The order of the levels of a power-law potential

In the continuum in three dimensions, H = −∇² + V(r) (ħ = 1, mass ½), with V(r) = r. A level's label starts with its number of radial nodes plus one. In what order do the lowest levels come, and how short a proof does each step have?

Bounds are rounded outwards (lower ones down, upper ones up), and each staircase's heights away from the curve that it bounds, sometimes with an extra margin. Gaps between levels come from the printed numbers.

At a fixed energy ε, the reduced radial function obeys w″ = Qw, with Q = ℓ(ℓ + 1)/r² + (V − ε). By Sturm's theorem its zeros count the sector's levels below ε, and raising Q can only remove zeros. So a staircase above Q can prove that one level is below ε, and a staircase below Q that the next is above. The table lists consecutive levels from a validated integration, with the running number of states, not counting spin. It then gives the uncertified kinetic energy, the gap to the next level, between the middles of their intervals and relative to the lower one's kinetic energy, a separating ε, and the fewest steps found for the two staircases, with at most 60 each and round radii.

level | E between | states | ⟨T⟩ | gap | ε | steps
1s | 2.3381 and 2.3382 | 1 | 0.779 | 131% | 2.8 | 5 + 2
1p | 3.361 and 3.362 | 4 | 1.12 | 65% | 3.7 | 9 + 7
2s | 4.087 and 4.088 | 5 | 1.36 | 12% | 4.17 | 35 + 21
1d | 4.248 and 4.249 | 10 | 1.42 | 45% | 4.6 | 8 + 10
2p | 4.884 and 4.885 | 13 | 1.63 | 10% | 4.97 | 47 + 18
1f | 5.050 and 5.051 | 20 | 1.68 | 28% | 5.3 | 10 + 14
3s | 5.520 and 5.521 | 21 | 1.84 | 5.9% | – | none found
2d | 5.629 and 5.630 | 26 | 1.88 | 8.8% | 5.71 | 48 + 16
1g | 5.794 and 5.795 | 35 | 1.93 | – | – | –

Three of these pairs of staircases are written out below. On a step of height ±k², let a be k times its length. Then y = w′/w becomes k(y + k tanh a)/(k + y tanh a) for +k², and k(y − k tan a)/(k + y tan a) for −k². w starts at zero, and the last step adds a zero if it's entered with y < −k. A wall is an infinitely high step, which starts w at zero or ends the count. Each row gives the radius where a step ends, its height (proved in interval arithmetic), a, the new y and the zeros so far. The proof itself uses unrounded a and y.

For 1p < 3.7, Q = 2/r² − 3.7 + r, and a staircase above Q must give at least one zero:
r | height | a | y | zeros
0.44 | wall | – | ∞ | 0
0.81 | 7.08 | 0.9845 | 3.524 | 0
1.2 | 0.16 | 0.1560 | 1.517 | 0
2.15 | −1.11 | 1.001 | −0.03901 | 0
2.6 | −0.8 | 0.4025 | −0.4277 | 0
3.1 | −0.39 | 0.3122 | −0.8080 | 0
3.8 | 0.24 | 0.3429 | −1.419 | 0
5.4 | 1.77 | 2.129 | 3.435 | 1
∞ | wall | – | – | 1

For 2s > 3.7, Q = r − 3.7, and a staircase below Q must give at most one zero:
r | height | a | y | zeros
0.69 | −3.71 | 1.329 | 0.4750 | 0
2.15 | −3.02 | 2.537 | 2.065 | 1
2.75 | −1.56 | 0.7494 | 0.3556 | 1
3.3 | −0.96 | 0.5389 | −0.1892 | 1
4 | −0.41 | 0.4482 | −0.5794 | 1
5.3 | 0.29 | 0.7001 | −0.7260 | 1
∞ | 1.59 | – | k ≈ 1.261 | 1

For 1d < 4.6, Q = 6/r² − 4.6 + r, and a staircase above Q must give at least one zero:
r | height | a | y | zeros
0.84 | wall | – | ∞ | 0
1.35 | 4.75 | 1.112 | 2.709 | 0
1.8 | 0.05 | 0.1006 | 1.233 | 0
3 | −0.93 | 1.157 | −0.2464 | 0
3.6 | −0.53 | 0.4368 | −0.6963 | 0
4.3 | 0.03 | 0.1212 | −1.312 | 0
5.8 | 1.38 | 1.762 | 3.883 | 1
∞ | wall | – | – | 1

For 2p > 4.6, Q = 2/r² − 4.6 + r, and a staircase below Q must give at most one zero:
r | height | a | y | zeros
0.44 | 6.17 | 1.093 | 3.113 | 0
0.7 | 0.18 | 0.1103 | 1.749 | 0
0.99 | −1.57 | 0.3634 | 0.8315 | 0
2.9 | −2.22 | 2.846 | 1.549 | 1
3.4 | −1.47 | 0.6062 | 0.3756 | 1
3.8 | −1.03 | 0.4060 | −0.05232 | 1
4.2 | −0.67 | 0.3274 | −0.3377 | 1
4.7 | −0.29 | 0.2693 | −0.5880 | 1
5.5 | 0.19 | 0.3487 | −0.8067 | 1
∞ | 0.96 | – | k ≈ 0.9798 | 1

For 1f < 5.3, Q = 12/r² − 5.3 + r, and a staircase above Q must give at least one zero:
r | height | a | y | zeros
1.1 | wall | – | ∞ | 0
1.6 | 5.718 | 1.196 | 2.873 | 0
2 | 0.988 | 0.3976 | 1.553 | 0
2.4 | −0.299 | 0.2187 | 0.8774 | 0
3.5 | −0.816 | 0.9937 | −0.2047 | 0
4 | −0.549 | 0.3705 | −0.5517 | 0
4.5 | −0.207 | 0.2275 | −0.9134 | 0
5.2 | 0.344 | 0.4106 | −1.738 | 0
7.2 | 2.132 | 2.920 | 1.561 | 1
∞ | wall | – | – | 1

For 3s > 5.3, Q = r − 5.3, and a staircase below Q must give at most two zeros:
r | height | a | y | zeros
0.44 | −5.31 | 1.014 | 1.435 | 0
0.77 | −4.87 | 0.7282 | −0.3375 | 0
1.7 | −4.54 | 1.982 | 3.340 | 1
2.05 | −3.61 | 0.6650 | 0.7778 | 1
2.4 | −3.26 | 0.6319 | −0.4136 | 1
3.5 | −2.91 | 1.876 | 2.823 | 2
3.9 | −1.81 | 0.5381 | 0.8968 | 2
4.2 | −1.41 | 0.3562 | 0.3551 | 2
4.5 | −1.11 | 0.3161 | 0.009542 | 2
4.8 | −0.81 | 0.2700 | −0.2388 | 2
5.1 | −0.51 | 0.2142 | −0.4252 | 2
5.5 | −0.21 | 0.1833 | −0.6161 | 2
6.1 | 0.19 | 0.2615 | −0.7902 | 2
∞ | 0.79 | – | k ≈ 0.8888 | 2